Bounds from concavity in the ionic Hubbard model on a chain with four-rings, hexagons and four sites per cell at n = 3/2

Spin-½ electrons move on an infinite one-dimensional lattice with sites A, B, C and D in each cell. Each cell's bonds, with the far end's cell offset in brackets, are of four types:
  α: A–C
  β: A–D, A–D(1)
  γ: B–C
  δ: B–C(1), C–B(1)
Coordination numbers are 3 for A and B, 4 for C, and 2 for D.

  H = −Σ_bonds t T_ij + Σ_sites [U d_i + ε n_i],

with T_ij = Σ_σ (c†_iσ c_jσ + h.c.), n_i = n_i↑ + n_i↓ and d_i = n_i↑ n_i↓. Here t = 1 and U = 8; ε = 1 on A and B; ε = −1 on C and D. There are n = 3/2 electrons per site, or 6 per cell, and e is the ground-state energy per site. What do energy bounds at other values of U prove about w = ⟨∂H/∂U⟩ per site, in any ground state at U = 8?

Bounds on e and w are rounded outwards (lower ones down, upper ones up). Gaps come from the printed numbers.

Here w = 0.25⟨d_i on A⟩ + 0.25⟨d_i on B⟩ + 0.25⟨d_i on C⟩ + 0.25⟨d_i on D⟩, averaged over equivalent terms. The ground state at U = 8 is a trial state at any other U, so e(U) ≤ e(8) + (U − 8)w. A lower bound at a larger U therefore limits w from below, and one at a smaller U from above.

Lower bounds come from Anderson's argument. In a symmetry-averaged state equivalent terms have equal means, so one cell of H − μ Σ n_i has the same mean as any cluster operator h with the same total coefficient for each type of term. That mean is at least the lowest level of h over all particle numbers, or the sum of these if several clusters share h. The coefficients are optimized on the sites A0 B0 C0 B1 (I) and A0 C0 D0 D1 (II), and then on A0 B0 A1 B1 C1 D1 B2 D2, there with T_ij and S_i·S_j allowed on further pairs (S_i the spin at i), in 21 s a point. Sites are named by position, so B1 is site B of cell 1. Upper bounds are from matrix-product states of bond dimension up to 56. The gap between the two is given relative to the energy that the upper bound gains over uncorrelated sites, filled at random so as to minimize just the on-site terms.

At U = 8, with sites numbered from 1 as listed, the coefficients on four sites, at μ = 8.82, round to
  h on I = −0.8 T_13 − T_23 − 2 T_34 + 2.4 d_1 + 2.41 d_2 + 5.59 d_4 + 8.22 d_3 − 2.17 n_1 − 2.25 n_2 − 5.57 n_4 − 9.92 n_3.
  h on II = −0.2 T_12 − 2(T_13 + T_14)/2 + 5.6 d_1 − 0.22 d_2 + 8(d_3 + d_4)/2 − 5.65 n_1 + 0.1 n_2 − 9.82(n_3 + n_4)/2.
With 0, 1, 2, … electrons the lowest levels are about 0.00, −10.87, −17.84, −20.51, −22.64, −23.767, −23.766, −22.92, −21.20 on I; 0.00, −6.75, −12.29, −16.57, −18.10, −18.384, −18.384, −18.381, −17.36 on II. The proved minima give e ≥ [−23.7668 − 18.3839 + 8.82 × 6]/4 ≥ 2.692.

At U = 16, the coefficients on four sites, at μ = 16.45, round to
  h on I = −0.71 T_13 − T_23 − 2 T_34 + 4.28 d_1 + 5.1 d_2 + 10.9 d_4 + 15.35 d_3 − 4.1 n_1 − 4.94 n_2 − 10.51 n_4 − 16.69 n_3.
  h on II = −0.29 T_12 − 2(T_13 + T_14)/2 + 11.72 d_1 + 0.65 d_2 + 16(d_3 + d_4)/2 − 11.35 n_1 − 0.76 n_2 − 17.45(n_3 + n_4)/2.
The levels are about 0.00, −17.39, −28.57, −33.65, −37.80, −39.536, −39.532, −38.84, −36.85 on I; 0.00, −11.97, −21.18, −29.40, −30.92, −31.69, −32.131, −32.128, −30.75 on II. The proved minima give e ≥ [−39.5363 − 32.1314 + 16.45 × 6]/4 ≥ 6.758. A separate certificate, not shown, has less rounded coefficients, and its own minima over all particle numbers give 6.759.

The table's other lower bounds, including all those on 8 sites, come from separate certificates that are not shown. Unless stated otherwise, what follows uses the better lower bound in each row.
U | lower bound, 4 sites | lower bound, 8 sites | upper bound | uncorrelated sites | gap
0 | −1.558 | −1.358 | – | – | –
2 | −0.453 | −0.256 | – | – | –
4 | 0.614 | 0.802 | 0.961 | 1.500 | 29%
6 | 1.660 | 1.840 | – | – | –
8 | 2.692 | 2.867 | 2.999 | 3.500 | 26%
12 | 4.733 | 4.900 | – | – | –
16 | 6.759 | 6.920 | 7.023 | 7.500 | 22%
24 | 10.787 | 10.941 | – | – | –
32 | 14.803 | 14.953 | – | – | –

The chords from U = 8 are:
  to 0: w ≤ (2.999 + 1.358)/8 ≤ 0.545
  to 2: w ≤ (2.999 + 0.256)/6 ≤ 0.543
  to 4: w ≤ (2.999 − 0.802)/4 ≤ 0.550
  to 6: w ≤ (2.999 − 1.840)/2 ≤ 0.580
  to 12: w ≥ (4.900 − 2.999)/4 ≥ 0.475
  to 16: w ≥ (6.920 − 2.999)/8 ≥ 0.490
  to 24: w ≥ (10.941 − 2.999)/16 ≥ 0.496
  to 32: w ≥ (14.953 − 2.999)/24 ≥ 0.498
So 0.498 ≤ w ≤ 0.543, from U = 32 and 2. The trial state has 0.505 (uncertified). With four sites the range is 0.491 to 0.570. The short chord to 12 is not the best, and over so small a step the gap 0.132 amounts to 0.033 in w.

At U = 4 the best chords go to 32 and 0: w ≥ (14.953 − 0.961)/28 ≥ 0.499 and w ≤ (0.961 + 1.358)/4 ≤ 0.580, against 0.517 in the trial state.
At U = 16 the best chords go to 32 and 6: w ≥ (14.953 − 7.023)/16 ≥ 0.495 and w ≤ (7.023 − 1.840)/10 ≤ 0.519, against 0.502 in the trial state.
These two ranges overlap, so they do not prove that w changes at all. Concavity also fills in the table: e(10) is at least the average of 2.867 and 4.900, so at least 3.883, and at most 2.999 + 2 × (0.543) ≤ 4.085.